Density-matrix bounds for triplet CH₃B as the B–C bond stretches, (6e, 7o)

The model geometry, chosen for the triplet, is Cs, with these bond lengths in Å: B–C 1.55; C–H1, C–H2 1.10; C–H3 1.11. Angles: H1–C–H2 110°, H1–C–H3 107°, H3–C–B 103°. From there B–C is set to r = 1.3, 1.55, 1.9, 2.2, 2.6, 3.1 and 3.9 Å, the pieces moving rigidly. At each point H is the Coulomb Hamiltonian of 6 electrons in the 7 natural orbitals of a ³A″ CASSCF/cc-pVDZ solution, with 4 inner orbitals (3 a′, 1 a″) kept full. This finite model is defined by its integrals in double precision, and its lower bounds say nothing about the continuum.

Orbitals at 1.55 Å (Cs labels; main atomic weights; outer means beyond the valence shells):
1 (a′): σ(B–C); C 2p 40%, B 2s 25%, C 2s 14%
2 (a′): σ(C–H3); C 2p 54%, H3 1s 35%
3 (a′): on B; B 2s 48%, B 2p 48%
4 (a″): B 2p
5 (a′): σ*(C–H3); H3 1s 55%, C 2p 32%
6 (a′): σ*(B–C); B 2p 35%, C 2p 29%, B 2s 19%
7 (a′): partly outer

E(r) is H's lowest triplet eigenvalue, in millihartree (mEh) from −64.163 hartree. The correlation energy will mean its depth below Φ, the high-spin determinant of these orbitals with most weight in that state. How do the lower bounds hold up along this path, and what do they prove about its shape?

Energy bounds are rounded outwards (lower ones down, upper ones up). The gaps and percentages that follow come from the printed numbers, and are rounded up where marked ≤.

⟨H⟩ is linear in the one- and two-electron density matrices (the moments), so its minimum under conditions that every state obeys is a lower bound, here certified in interval arithmetic. The minimizing moments are called the optimum. With annihilators a, occupations n = a†a and their total N, ⟨B†B⟩ ≥ 0 for any linear combination B of monomials aa (D), a†a† (Q) or a†a (G). For aaa (T1) or a†aa (T2), the three-electron terms cancel in ⟨B†B + BB†⟩ ≥ 0. With S_z = S = 1, the sum rules are ⟨X(N↑ − 4)⟩ = ⟨X(N↓ − 2)⟩ = ⟨XS₊⟩ = 0 for X = 1 or a†a.

Full CI gives the trial state Ψ (³A″), which is numerically exact, so the gaps below are the lower bounds' own slack.
r | natural occupations | weight of Φ | correlation energy | E ≤
1.3 Å | 1.99 1.97 1.00 1.00 0.02 0.01 0.01 | 0.98 | 37.0 | 14.548
1.55 Å | 1.98 1.97 1.00 1.00 0.02 0.02 0.01 | 0.98 | 40.7 | −40.645
1.9 Å | 1.98 1.95 1.00 1.00 0.04 0.02 0.02 | 0.96 | 50.0 | −17.425
2.2 Å | 1.98 1.91 1.00 0.99 0.07 0.03 0.02 | 0.92 | 64.5 | 13.295
2.6 Å | 1.98 1.89 1.00 1.00 0.07 0.05 0.02 | 0.91 | 60.4 | 33.405
3.1 Å | 1.98 1.89 1.00 1.00 0.05 0.05 0.02 | 0.93 | 51.8 | 36.836
3.9 Å | 1.98 1.89 1.00 1.00 0.05 0.05 0.02 | 0.94 | 51.4 | 37.111

Lower bounds, with each gap as a share of the correlation energy:
r | DQ | DQG | DQG+T1 | DQG+T1+T2
1.3 Å | −55.1 (188%) | 10.77 (10%) | 13.910 (1.7%) | 14.522 (0.070%)
1.55 Å | −120.8 (197%) | −45.00 (11%) | −41.382 (1.8%) | −40.686 (0.10%)
1.9 Å | −174.8 (315%) | −21.95 (9.1%) | −18.291 (1.7%) | −17.497 (0.14%)
2.2 Å | −257 (419%) | 9.62 (5.7%) | 12.569 (1.1%) | 13.236 (0.091%)
2.6 Å | −339 (617%) | 31.09 (3.8%) | 33.007 (0.66%) | 33.381 (0.040%)
3.1 Å | −424 (890%) | 35.586 (2.4%) | 36.728 (0.21%) | 36.832 (0.0077%)
3.9 Å | −525 (1094%) | 36.275 (1.6%) | 37.092 (0.037%) | 37.110 (≤ 0.0020%)
mean seconds | 0.5 | 0.8 | 1.4 | 10

Next is the DQG optimum, uncertified. An eigenvalue is the least value of a condition's mean square over B with coefficients of norm 1 (– if above −10⁻⁵).
r | DQG gap | largest difference from Ψ's occupations | T1 eigenvalue | T2 eigenvalue | gap closed by T1
1.3 Å | 3.778 | 0.0036 | −0.0036 | −0.0050 | 83%
1.55 Å | 4.355 | 0.0044 | −0.0043 | −0.0060 | 83%
1.9 Å | 4.525 | 0.010 | −0.0063 | −0.0096 | 81%
2.2 Å | 3.675 | 0.021 | −0.0064 | −0.0096 | 80%
2.6 Å | 2.315 | 0.015 | −0.0046 | −0.0090 | 83%
3.1 Å | 1.250 | 0.013 | −0.0040 | −0.011 | 91%
3.9 Å | 0.836 | 0.014 | −0.0042 | −0.011 | 98%

At 1.55 Å, Ψ has the leading weights |2211000⟩ 0.976, |2011200⟩ 0.0067, |0211020⟩ 0.0024 (digits are occupations of that point's natural orbitals, in order). The DQG optimum violates T1, for example on orbitals 1 [σ(B–C)], 2 [σ(C–H3)], 5 [σ*(C–H3)] and 7 [partly outer]. Take B₁ = a₇↑a₅↓a₁↑ and B₂ = a₇↑a₅↓a₂↑ (braces are anticommutators).
rounded mean of | Ψ | DQG
{B₁†, B₁} = n₁↑n₅↓n₇↑ + (1−n₁↑)(1−n₅↓)(1−n₇↑) = 1 − n₁↑ − n₅↓ − n₇↑ + n₁↑n₅↓ + n₁↑n₇↑ + n₅↓n₇↑ | 0.0047 | 0.0042
{B₂†, B₂} = n₂↑n₅↓n₇↑ + (1−n₂↑)(1−n₅↓)(1−n₇↑) | 0.0023 | 0.0004
{B₁†, B₂} = [n₅↓n₇↑ − (1−n₅↓)(1−n₇↑)]a†₁↑a₂↑ = −(1 − n₅↓ − n₇↑)a†₁↑a₂↑ | 0.0021 | 0.0024
In the last column the cross term's size exceeds the Cauchy–Schwarz limit √(0.0042×0.0004) = 0.0013. For B = B₁ − 2B₂, ⟨B†B + BB†⟩ = 0.0042 + 4×0.0004 − 4×0.0024 = −0.0038, against 0.0055 in Ψ. Alone, this 2×2 block gives E ≥ −44.96, closing 0.9% of the gap.

That optimum also violates T2, for example on orbitals 1 [σ(B–C)] and 5 [σ*(C–H3)]. For B = a†₅↓a₅↑a₁↓, {B†, B} = n₁↓n₅↑(1−n₅↓) + (1−n₁↓)(1−n₅↑)n₅↓ = n₅↓ + n₁↓n₅↑ − n₁↓n₅↓ − n₅↑n₅↓ has the mean 0.0010 in Ψ, but −0.0006 in that optimum. Alone, this inequality gains next to nothing.

At 1.9 Å, where the DQG gap is largest in mEh, Ψ has the leading weights |2211000⟩ 0.957, |2111100⟩ 0.0089, |2011200⟩ 0.0082. The DQG optimum violates T1, for example on orbitals 1 [σ(C–H3)], 2 [σ(B–C)] and 6 [σ*(C–H3)]. For B = a₆↑a₂↓a₁↓, {B†, B} = n₁↓n₂↓n₆↑ + (1−n₁↓)(1−n₂↓)(1−n₆↑) = 1 − n₁↓ − n₂↓ − n₆↑ + n₁↓n₂↓ + n₁↓n₆↑ + n₂↓n₆↑ has the mean 0.0009 in Ψ, but −0.0020 in that optimum. Alone, this inequality gives E ≥ −21.93, closing 0.4% of the gap.

That optimum also violates T2, for example on orbitals 6 [σ*(C–H3)] and 7 [B 2p]. For B = a†₆↑a₇↑a₆↓, {B†, B} = (1−n₆↑)n₆↓n₇↑ + n₆↑(1−n₆↓)(1−n₇↑) = n₆↑ − n₆↑n₆↓ − n₆↑n₇↑ + n₆↓n₇↑ has the mean 0.002 in Ψ, but −0.002 in that optimum. Alone, this inequality gives E ≥ −21.93, closing 0.4% of the gap.

At 3.9 Å, Ψ has the leading weights |2211000⟩ 0.936, |2011200⟩ 0.027, |2011020⟩ 0.026. The DQG optimum violates T1, for example on orbitals 1 [σ(C–H3)], 2 [B 2s] and 7 [σ*(C–H3)]. For B = a₇↑a₂↑a₁↑, {B†, B} = n₁↑n₂↑n₇↑ + (1−n₁↑)(1−n₂↑)(1−n₇↑) = 1 − n₁↑ − n₂↑ − n₇↑ + n₁↑n₂↑ + n₁↑n₇↑ + n₂↑n₇↑ has the mean 0.001 in Ψ, but −0.004 in that optimum. Alone, this inequality, the better of two tried, gives E ≥ 36.420, closing 17% of the gap.

One point's lower bound and another's upper bound enclose E(3.9 Å) − E(1.55 Å), which the trial energies put at 77.756.
conditions | at least | at most | width over that
DQG | 36.275 − (−40.645) = 76.92 | 37.111 − (−45.00) = 82.111 | 6.7%
DQG+T1 | 37.092 − (−40.645) = 77.737 | 37.111 − (−41.382) = 78.493 | 0.97%
DQG+T1+T2 | 37.110 − (−40.645) = 77.755 | 37.111 − (−40.686) = 77.797 | 0.054%
DQG proves that 1.55 Å is the lowest of these points in this orbital space, whereas DQ cannot rule out 1.3 Å, 1.9 Å, 2.2 Å, 2.6 Å, 3.1 Å or 3.9 Å.